A one-dimensional cluster A₄B₂ with contact forces

The real line holds four bosons A of mass 5 and two bosons B of mass 1. H = Σpᵢ²/2mᵢ + Σgᵢⱼδ(xᵢ − xⱼ) over 15 pairs (ħ = 1), where g(AA) = −1, g(AB) = −2 and g(BB) = 0. Is A₄B₂ stable, and where is the bottom E of its spectrum?

Decimal bounds, including those on the margin of stability, are rounded outwards (lower ones down, upper ones up). Percentages come from the printed bounds.

A pair of reduced mass μ has the cusp exp(−κ|x|), with κ = −μg: κ(AA) = 1 × 5/2 = 5/2, κ(AB) = 2 × 5/6 = 5/3 and κ(BB) = 0 × 1/2 = 0. So A₂ is bound at −½ × 5/2 × 1 = −5/4 and AB is bound at −½ × 5/3 × 2 = −5/3.

Hall–Post: the internal kinetic energy is the sum of the pairs' relative ones with weights (mᵢ + mⱼ)/22, and each weight divides that pair's energy. That gives E ≥ −6 × (5/4)/(5/11) − 8 × (5/3)/(3/11) = −1177/18 ≥ −65.3889.

Barta: E is at least the least Hψ/ψ of any positive ψ. The product ψ of the 15 cusps cancels every δ, and decays in each gap at the rate a = Σκ of the pairs spanning it. With vᵢ = −∂ᵢ ln ψ/mᵢ, the nine orderings up to reflection have
ordering | a | v | Hψ/ψ = −Σ½mv² | probability, rounded to sum to 1
AAAABB | 65/6, 50/3, 35/2, 40/3, 20/3 | −13/6, −7/6, −1/6, 5/6, 20/3, 20/3 | −1105/18 | 0.1462
AAABAB | 65/6, 50/3, 35/2, 85/6, 20/3 | −13/6, −7/6, −1/6, 10/3, 3/2, 20/3 | −875/18 | 0.1376
AAABBA | 65/6, 50/3, 35/2, 85/6, 65/6 | −13/6, −7/6, −1/6, 10/3, 10/3, 13/6 | −685/18 | 0.0847
AABAAB | 65/6, 50/3, 50/3, 85/6, 20/3 | −13/6, −7/6, 0, 1/2, 3/2, 20/3 | −785/18 | 0.1445
AABABA | 65/6, 50/3, 50/3, 85/6, 65/6 | −13/6, −7/6, 0, 1/2, 10/3, 13/6 | −595/18 | 0.0889
AABBAA | 65/6, 50/3, 50/3, 50/3, 65/6 | −13/6, −7/6, 0, 0, 7/6, 13/6 | −545/18 | 0.0378
ABAAAB | 65/6, 85/6, 50/3, 85/6, 20/3 | −13/6, −10/3, −1/2, 1/2, 3/2, 20/3 | −835/18 | 0.1699
ABAABA | 65/6, 85/6, 50/3, 85/6, 65/6 | −13/6, −10/3, −1/2, 1/2, 10/3, 13/6 | −215/6 | 0.0523
BAAAAB | 20/3, 85/6, 50/3, 85/6, 20/3 | −20/3, −3/2, −1/2, 1/2, 3/2, 20/3 | −1025/18 | 0.1381
The least value, in AAAABB, proves E ≥ −1105/18 ≥ −61.3889. The probabilities go as 1/Πa, halved for AABBAA, ABAABA and BAAAAB with no separate mirror image, and averaging with their unrounded values gives E ≤ −46.8921.

The v need not be a gradient. Squaring ∂ᵢ + mᵢvᵢ proves E ≥ −max Σ½mv² whenever the separation speeds of two neighbours, before and after their exchange, add up to at least −2g: 2 for AA, 4 for AB and 0 for BB. The optimum rounds to this, with v reversed and negated in mirror images.
ordering | v | Σ½mv²
AAAABB | −2.07, −1.07, −0.07, 0.93, 5.69, 5.69 | 48.1251
AAABAB | −2.24, −1.24, −0.24, 2.74, 1.98, 5.98 | 47.967
AAABBA | −2.35, −1.35, −0.35, 2.9, 2.9, 2.9 | 48.10375
AABAAB | −2.42, −1.42, −0.18, 0.84, 1.84, 6.03 | 48.10665
AABABA | −2.54, −1.54, −0.08, 0.67, 3.03, 2.84 | 47.9379
AABBAA | −2.64, −1.64, 0, 0, 1.64, 2.64 | 48.296
ABAAAB | −2.61, −3.08, −0.32, 0.68, 1.68, 5.97 | 48.0619
ABAABA | −2.75, −3.04, −0.5, 0.5, 3.04, 2.75 | 48.3041
BAAAAB | −5.97, −1.5, −0.5, 0.5, 1.5, 5.97 | 48.1409
In AAAABB, for instance, AA has 2 × 1 = 2, AB has 4.76 − 0.76 = 4 with AAABAB and BB has 2 × 0 = 0. Hence E ≥ −48.3041.

For an upper bound, let the rate in a gap depend freely on the two groups that it separates: a = 11.9 for A–A₃B₂, 6 for B–A₄B, 17.8 for A₂–A₂B₂, 14.9 for AB–A₃B, 11.9 for B₂–A₄, 17.8 for A₃–AB₂ and 17.8 for A₂B–A₂B.
ordering | probability, rounded to sum to 1 | v | Σ½mv² | contacts Σga
AAAABB | 0.1751 | −2.38, −1.18, 0, 1.18, 5.9, 6 | 56.53 | −11.9 − 17.8 − 17.8 − 23.8 = −71.3
AAABAB | 0.1398 | −2.38, −1.18, 0, 2.9, 1.78, 6 | 47.77 | −11.9 − 17.8 − 35.6 − 29.8 − 12 = −107.1
AAABBA | 0.0705 | −2.38, −1.18, 0, 2.9, 3, 2.38 | 40.51 | −11.9 − 17.8 − 35.6 − 23.8 = −89.1
AABAAB | 0.1398 | −2.38, −1.18, 0, 0.58, 1.78, 6 | 44.40 | −11.9 − 35.6 − 35.6 − 14.9 − 12 = −110
AABABA | 0.0705 | −2.38, −1.18, 0, 0.58, 3, 2.38 | 37.14 | −11.9 − 35.6 − 35.6 − 29.8 − 23.8 = −136.7
AABBAA | 0.0295 | −2.38, −1.18, 0, 0, 1.18, 2.38 | 35.28 | −11.9 − 35.6 − 35.6 − 11.9 = −95
ABAAAB | 0.1670 | −2.38, −3, −0.58, 0.58, 1.78, 6 | 46.26 | −23.8 − 29.8 − 17.8 − 14.9 − 12 = −98.3
ABAABA | 0.0421 | −2.38, −3, −0.58, 0.58, 3, 2.38 | 39.00 | −23.8 − 29.8 − 17.8 − 29.8 − 23.8 = −125
BAAAAB | 0.1657 | −6, −1.78, −0.58, 0.58, 1.78, 6 | 53.52 | −12 − 14.9 − 17.8 − 14.9 − 12 = −71.6
The unrounded entries give E ≤ −47.5669, and sums of 3, 8 and 24 such functions, which lack in–out correlation between identical particles, give −47.5949, −47.6424 and −47.6695 (1.3 s).

Against E ≤ −47.6695, relative gaps are 37% for Hall–Post, 29% for Barta and 0.88% for the unrounded v, whose bound is −48.0906 (30 ms). Uncertified, the optimum's multipliers (and the trial state) give probability 0.200 (0.180) to AAAABB, 0.164 (0.168) to ABAAAB and 0.179 (0.166) to BAAAAB, the trial state's three likeliest orderings, while ⟨δ⟩ is 5.51 (5.61) for AA, 3.95 (3.85) for AB and 2.67 (2.63) for BB.

The same bound on the fragments gives thresholds of at least −29.8595 for B + A₄B, at least −26.3141 for A + A₃B₂, at least −17.0589 for AB + A₃B, at least −13.0478 for A₂ + A₂B₂, at least −12.8128 for A₂B + A₂B, −25/2 for B₂ + A₄ and at least −8.3569 for A₃ + AB₂. So A₄B₂ is stable, by at least 17.8100, or about 37% of |E|.